Temple and Schur bounds for Cr₄ as a square

All 4 sites are Cr³⁺ (s = 3/2). H = Σ J Sᵢ·Sⱼ over 4 bonds (model values, cm⁻¹):
J = 8 on 1–2, 1–4
J = 7 on 3–4
J = 6 on 2–3
Bound E(S), the lowest energy of total spin S, and find the ground state's spin.

Bounds are rounded outwards (lower ones down, upper ones up), and the terms of Schur's sum are rounded up. Errors and differences come from the printed numbers.

With S(…) summing spins, H is H₀ = 7 S(1,3)·S(2,4) plus V = S₁·S₂ + S₁·S₄ − S₂·S₃. If S(1,3) and S(2,4) have spins a and b, H₀ has Kambe's levels ε = −3.5 a(a+1) − 3.5 b(b+1) + 3.5 S(S+1). Piece by piece,
  S₁·S(2,4) ≥ −(3/2)×(3 + 1) = −6
  −S₂·S₃ ≥ −(3/2)×(3/2) = −2.25
So V ≥ −6 − 2.25 = −8.25.

By Weyl, a sector's nth level is at least its nth ε − 8.25; ρ is this bound for n = 2. Its first Kambe state has ⟨H⟩ = η ≥ E, where each bond of V adds J × projection factors × the dot product of the groups it joins. V's squared elements w to other states follow from 6j symbols, and only nonzero ones are listed. Temple gives E ≥ η − Σw/(ρ − η) if η < ρ. The Schur complement gives E ≥ L if L < ρ and Σ w/(ε − 8.25 − L) ≤ η − L.

S = 0, 4 multiplets: (a, b) = (3, 3) at ε = −84, (2, 2) at −42, (1, 1) at −14, (0, 0) at 0.
  η = −84 + 1×(1/2)×(1/2)×(−12) + 1×(1/2)×(1/2)×(−12) − 1×(1/2)×(1/2)×(−12) = −87, and ρ = −50.25.
  To (2, 2) at −42: w = (1 − 1 + 1)²×63/80 = 0.7875
  Temple: E ≥ −87 − 0.7875/36.75 ≥ −87.0215.
  Schur: L = −87.0215 works, as 0.7875/36.7715 ≤ 0.0214161 ≤ 0.0215.

S = 1, 9 multiplets: (a, b) = (3, 3) at ε = −77, (2, 3) at −56, (3, 2) at −56, (2, 2) at −35, …
  η = −77 + 1×(1/2)×(1/2)×(−11) + 1×(1/2)×(1/2)×(−11) − 1×(1/2)×(1/2)×(−11) = −79.75, and ρ = −64.25.
  To (2, 3) at −56: w = (1 + 1 + 1)²×1/4 = 2.25
  To (3, 2) at −56: w = (1 − 1 − 1)²×1/4 = 0.25
  To (2, 2) at −35: w = (1 − 1 + 1)²×7/10 = 0.7
  Temple: E ≥ −79.75 − 3.2/15.5 ≥ −79.9565.
  Schur: L = −79.9286 works, as 2.25/15.6786 + 0.25/15.6786 + 0.7/36.6786 ≤ 0.14351 + 0.01595 + 0.01909 = 0.17855 ≤ 0.1786.

Diagonalization certifies −87.0181097 ≤ E(0) ≤ −87.0181096. Errors from that upper end, relative to η − E ≈ −87 + 87.0181096 = 0.0181096, with Schur and Ritz keeping the lowest Kambe states exactly:
  Weyl: ≥ −92.25 (28890%)
  Temple: ≥ −87.0215 (19%)
  1 state: ≥ −87.0215 (19%), ≤ −87 (100%)
  2 states: ≥ −87.0181114 (<0.01%), ≤ −87.018095 (0.081%)
With the true second level, about −43.5648, in place of ρ, Temple's formula would give −87 − 0.7875/43.4352 ≈ −87.018130, an error of 0.11%.

For other spins Weyl gives E(2) ≥ −71.25 from (3, 3), E(3) ≥ −50.25 from (3, 3), E(4) ≥ −22.25 from (3, 3), and no less for the rest. So S = 0 is lowest, by between −79.9286 + 87.0181096 = 7.0895096 and −79.75 + 87.0181097 = 7.2681097 cm⁻¹.